Temple's inequality for a particle on the 3-sphere

(a) A particle on the unit 3-sphere has H = −∇² + V with V = −6 cos θ + 10 cos²θ − 2 cos³θ (ħ²/2m = 1), where θ is the angle from a pole. E₀ is its lowest energy. Enclose E₀ from the mean and variance of H in simple states, with a proved bound on the next level.
(b) As in (a), with V = −6 cos θ + 10 cos²θ − 4 cos³θ.

Bounds are rounded outwards (lower ones down, upper ones up), and energy variances are rounded up. Gaps and percentages come from the rounded numbers as printed.

(a) The ground state has no node, so work among functions of θ alone. Here ∇²ψ = ψ″ + 2ψ′ cot θ, with weight sin²θ. With c = cos θ ∈ [−1, 1], V = −2c³ + 10c² − 6c.

Let E₁ be the next level in this sector. Without V, level n is n(n + 2). Since
  V + 1 = −2c³ + 10c² − 6c + 1 = (c − 1/3)²(26/3 − 2c) + 1/27 ≥ 0
min–max gives E₁ ≥ 3 − 1 = 2.

If E₁ ≥ ρ, then (H − E₀)(H − ρ) ≥ 0, so a state of mean energy η < ρ and variance σ² gives Temple's bounds η − σ²/(ρ − η) ≤ E₀ ≤ η. Take ρ = 2.

For ψ = 1 + c, (H − 1)ψ = −2c⁴ + 8c³ + 4c² − 4c − 1. Averaging over the normalized measure, ⟨cⁿ⁺²⟩/⟨cⁿ⟩ = (n + 1)/(n + 4) and odd moments vanish, so ⟨c²⟩ = 1/4, ⟨c⁴⟩ = 1/8, ⟨c⁶⟩ = 5/64 and ⟨c⁸⟩ = 7/128. Then
  ‖ψ‖² = ⟨c² + 2c + 1⟩ = 1/4 + 1 = 5/4
  (ψ, (H − 1)ψ) = ⟨−2c⁵ + 6c⁴ + 12c³ − 5c − 1⟩ = 3/4 − 1 = −1/4
  ‖(H − 1)ψ‖² = ⟨4c⁸ − 32c⁷ + 48c⁶ + 80c⁵ − 44c⁴ − 48c³ + 8c² + 8c + 1⟩ = 7/32 + 15/4 − 11/2 + 2 + 1 = 47/32
so η = 1 + (−1/4)/(5/4) = 4/5 and σ² = (47/32)/(5/4) − (1/5)² = 227/200. Thus E₀ ≥ 4/5 − (227/200)/(2 − 4/5) = −7/48 > −0.1459.

For ψ = 1 + 13c/12 − c²/3 − c³/2, (H − 1)ψ = c⁶ − 13c⁵/3 − 5c⁴/2 + 23c³/6 + 7c²/6 − 5c/6 − 1/3. With ⟨c¹⁰⟩ = 21/512 and ⟨c¹²⟩ = 33/1024 as well,
  ‖ψ‖² = ⟨c⁶/4 + c⁵/3 − 35c⁴/36 − 31c³/18 + 73c²/144 + 13c/6 + 1⟩ = 5/256 − 35/288 + 73/576 + 1 = 787/768
  (ψ, (H − 1)ψ) = ⟨−c⁹/2 + 11c⁸/6 + 34c⁷/9 − 43c⁶/9 − 641c⁵/72 + 121c⁴/72 + 133c³/24 + 3c²/8 − 43c/36 − 1/3⟩ = 77/768 − 215/576 + 121/576 + 3/32 − 1/3 = −697/2304
  ‖(H − 1)ψ‖² = ⟨c¹² − 26c¹¹/3 + 124c¹⁰/9 + 88c⁹/3 − 887c⁸/36 − 557c⁷/18 + 185c⁶/12 + 16c⁵ − 121c⁴/36 − 9c³/2 − c²/12 + 5c/9 + 1/9⟩ = 33/1024 + 217/384 − 6209/4608 + 925/768 − 121/288 − 1/48 + 1/9 = 1147/9216
so η = 1 + (−697/2304)/(787/768) = 1664/2361 and σ² = (1147/9216)/(787/768) − (697/2361)² < 0.0344. Thus E₀ ≥ 1664/2361 − 0.0344/(2 − 1664/2361) > 0.6782.

So 0.6782 ≤ E₀ ≤ 0.7048, a gap of 1.6% of the zero-point energy (1.67). Numerically (uncertified) E₀ ≈ 0.70319. On the same scale the lower bounds −0.1459 and 0.6782 miss it by 51% and 1.5%, and the upper bounds 0.8000 and 0.7048 by 5.8% and 0.096%. With the numerical E₁ ≈ 6.542 for ρ, the last state would give about 0.69889 (uncertified).

(b) With c = cos θ ∈ [−1, 1], V = −4c³ + 10c² − 6c.

Without V, level n is n(n + 2). Since
  V + 9/8 = −4c³ + 10c² − 6c + 9/8 = (c − 3/8)²(55/8 − 4c) + (1/8)(c − 9/8)² ≥ 0
min–max gives E₁ ≥ 3 − 9/8 = 15/8.

Take ρ = 15/8.

For ψ = 1 + c, Hψ = −4c⁴ + 6c³ + 4c² − 3c. Averaging over the normalized measure, ⟨cⁿ⁺²⟩/⟨cⁿ⟩ = (n + 1)/(n + 4) and odd moments vanish, so ⟨c²⟩ = 1/4, ⟨c⁴⟩ = 1/8, ⟨c⁶⟩ = 5/64 and ⟨c⁸⟩ = 7/128. Then
  ‖ψ‖² = ⟨c² + 2c + 1⟩ = 1/4 + 1 = 5/4
  (ψ, Hψ) = ⟨−4c⁵ + 2c⁴ + 10c³ + c² − 3c⟩ = 1/4 + 1/4 = 1/2
  ‖Hψ‖² = ⟨16c⁸ − 48c⁷ + 4c⁶ + 72c⁵ − 20c⁴ − 24c³ + 9c²⟩ = 7/8 + 5/16 − 5/2 + 9/4 = 15/16
so η = (1/2)/(5/4) = 2/5 and σ² = (15/16)/(5/4) − (2/5)² = 59/100. Thus E₀ ≥ 2/5 − (59/100)/(15/8 − 2/5) = 0.

For ψ = 1 + 19c/16 − c²/8 − 3c³/8, Hψ = 3c⁶/2 − 13c⁵/4 − 15c⁴/4 + 3c³ + 15c²/8 − 3c/16 + 1/4. With ⟨c¹⁰⟩ = 21/512 and ⟨c¹²⟩ = 33/1024 as well,
  ‖ψ‖² = ⟨9c⁶/64 + 3c⁵/32 − 7c⁴/8 − 67c³/64 + 297c²/256 + 19c/8 + 1⟩ = 45/4096 − 7/64 + 297/1024 + 1 = 4881/4096
  (ψ, Hψ) = ⟨−9c⁹/16 + 33c⁸/32 + 115c⁷/32 − 193c⁶/64 − 281c⁵/32 − 45c⁴/128 + 165c³/32 + 415c²/256 + 7c/64 + 1/4⟩ = 231/4096 − 965/4096 − 45/1024 + 415/1024 + 1/4 = 885/2048
  ‖Hψ‖² = ⟨9c¹²/4 − 39c¹¹/4 − 11c¹⁰/16 + 267c⁹/8 + 3c⁸/16 − 141c⁷/4 − 99c⁶/32 + 353c⁵/32 + 33c⁴/64 + 51c³/64 + 249c²/256 − 3c/32 + 1/16⟩ = 297/4096 − 231/8192 + 21/2048 − 495/2048 + 33/512 + 249/1024 + 1/16 = 1499/8192
so η = (885/2048)/(4881/4096) = 590/1627 and σ² = (1499/8192)/(4881/4096) − (590/1627)² < 0.0221. Thus E₀ ≥ 590/1627 − 0.0221/(15/8 − 590/1627) > 0.3480.

So 0.3480 ≤ E₀ ≤ 0.3627, a gap of 1.0% of the zero-point energy (1.42). Numerically (uncertified) E₀ ≈ 0.36171. On the same scale the lower bounds 0.0000 and 0.3480 miss it by 25% and 0.97%, and the upper bounds 0.4000 and 0.3627 by 2.7% and 0.070%. With the numerical E₁ ≈ 6.117 for ρ, the last state would give about 0.35879 (uncertified).